33 particles with the Coulomb repulsion 1/r in a periodic 2D cell

33 identical classical particles lie in a periodic cell of area 33, which is a rhombus with cos γ = 1/4. They and their images interact by v(r) = 1/r, in a uniform neutralizing background. Enclose e₀, the least value of the energy per particle e.

Bounds, including those on the frustration, are rounded outwards (lower ones down, upper ones up) after allowing for numerical error, which can move even a round value. Gaps come from the printed bounds.

The edges are 5.838, 5.838, and the wave exp(2πik·x) with indices (n₁ n₂) has k² = q/63.904, where q = 2n₁² + 2n₂² − n₁n₂. Take Ewald's split v = s + w with s = erfc(√π r)/r, and let a hat denote the Fourier transform. Then e = b + ½ Σ s(r) + ½ Σ m ŵ(k). The first sum is over a particle's partners and images, averaged over particles, and the second over k ≠ 0, with m = |Σ exp(2πik·x)|²/1089. The constant is b = [−ŝ(0) − w(0)]/2 = −2. Both sums are nonnegative, so e₀ ≥ −2.0001.

A Bravais lattice fits if its reciprocal basis has integer indices with determinant ±33. The best found are:
basis | q | first three r (partners) | ½ Σ s | ½ Σ m ŵ | e, at most
(1 6) (6 3) | 68, 72 | 1.032 (2), 1.061 (2), 1.14 (2) | 0.020532 | 0.020532 | −1.95893
(4 −3) (3 6) | 62, 72 | 0.985 (2), 1.061 (2), 1.219 (2) | 0.022965 | 0.022965 | −1.95407
(5 4) (2 −5) | 62, 68 | 0.985 (2), 1.032 (2), 1.294 (2) | 0.02416 | 0.02416 | −1.95168
(5 −1) (3 6) | 57, 72 | 0.944 (2), 1.061 (2), 1.37 (2) | 0.02691 | 0.02691 | −1.9461
None of 304 numerical descents beats the first.

Following Delsarte and Yudin, move a function g(x) = Σ g_k cos(2πk·x)/33 from the first sum to the second. Both stay nonnegative if g lies below s summed over images and g_k ≥ −ŵ(k), and the bound rises by [g₀ − g(0)]/2. Linear programs find g, and Taylor bounds on boxes prove the inequality. Gaps are relative to the 0.0411 between b and the upper bound. Unused waves have g_k = 0, so their ½ Σ m ŵ is dropped, which is listed for the best trial on the same scale. The relaxed (dual) optimum can give an unused wave an impossible m ≤ −0.002, and the first with k² < 5.5 is named.
q up to | waves | lower bound | gap | dropped | violated | seconds
20 | 36 | −1.9961 | 90% | 50% | m(3 −1) = −0.57 | 0.2
38 | 66 | −1.9836 | 60% | 50% | m(3 −3) = −0.17 | 0.2
68 | 114 | −1.9806 | 53% | 27% | m(6 4) = −0.050 | 0.3
138 | 230 | −1.96052 | 3.9% | under 0.1% | m(7 7) = −0.19 | 0.5
212 | 348 | −1.96000 | 2.6% | under 0.1% | m(11 3) = −0.098 | 1.2
320 | 524 | −1.95997 | 2.5% | under 0.1% | m(9 −7) = −0.11 | 1.6
So −1.95997 ≤ e₀ ≤ −1.95893.

Some waves of the best certificate, with m averaged over those related by symmetry (uncertified; 0 means zero within the solvers' tolerance):
indices | number | q | k | ŵ | ŵ + g_k | m, relaxed | m, trial
(1 0) | 4 | 2 | 0.177 | 3.72 | 3.75 | 0 | 0
(1 1) | 2 | 3 | 0.217 | 2.71 | 2.74 | 0 | 0
(1 −1) | 2 | 5 | 0.280 | 1.73 | 1.75 | 0 | 0
(5 0) | 4 | 50 | 0.885 | 0.0301 | 0.0114 | 0 | 0
(5 3) | 4 | 53 | 0.911 | 0.0246 | 0.00768 | 0 | 0
(5 −1) | 4 | 57 | 0.944 | 0.0190 | 0.0035 | 0 | 0
(4 −3) | 4 | 62 | 0.985 | 0.0138 | 0.00094 | 0 | 0
(5 4) | 4 | 62 | 0.985 | 0.0138 | 0.0013 | 0 | 0
(5 −2) | 4 | 68 | 1.032 | 0.00942 | 0 | 0.18 | 0
(6 1) | 4 | 68 | 1.032 | 0.00942 | 0 | 0.12 | 0.50
(6 2) | 4 | 68 | 1.032 | 0.00942 | 0 | 0.018 | 0
(6 0) | 4 | 72 | 1.061 | 0.00735 | 0 | 0.25 | 0
(6 3) | 4 | 72 | 1.061 | 0.00735 | 0 | 0.22 | 0.50
(5 5) | 2 | 75 | 1.083 | 0.00611 | 0 | 0.42 | 0
(4 −4) | 2 | 80 | 1.119 | 0.00450 | 0 | 0.17 | 0
(6 −1) | 4 | 80 | 1.119 | 0.00450 | 0 | 0.24 | 0
(6 4) | 4 | 80 | 1.119 | 0.00450 | 0 | 0.11 | 0
(5 −3) | 4 | 83 | 1.140 | 0.00376 | 0 | 0.067 | 0.50
(6 −2) | 4 | 92 | 1.200 | 0.00219 | 0.00083 | 0 | 0
(6 5) | 4 | 92 | 1.200 | 0.00219 | 0.00078 | 0 | 0
(9 7) | 4 | 197 | 1.756 | 6.14×10⁻⁶ | 8.0×10⁻⁵ | 0 | 0.50
Over all waves, and from unrounded values, the trial's ½ Σ (ŵ + g_k) m is 10% of the gap, with 8% from (9 7), and its pairs' s − g is the rest.

The infinite triangular crystal has e = −1.960516. This cell provably frustrates it, by between 0.00054 and 0.0016 per particle.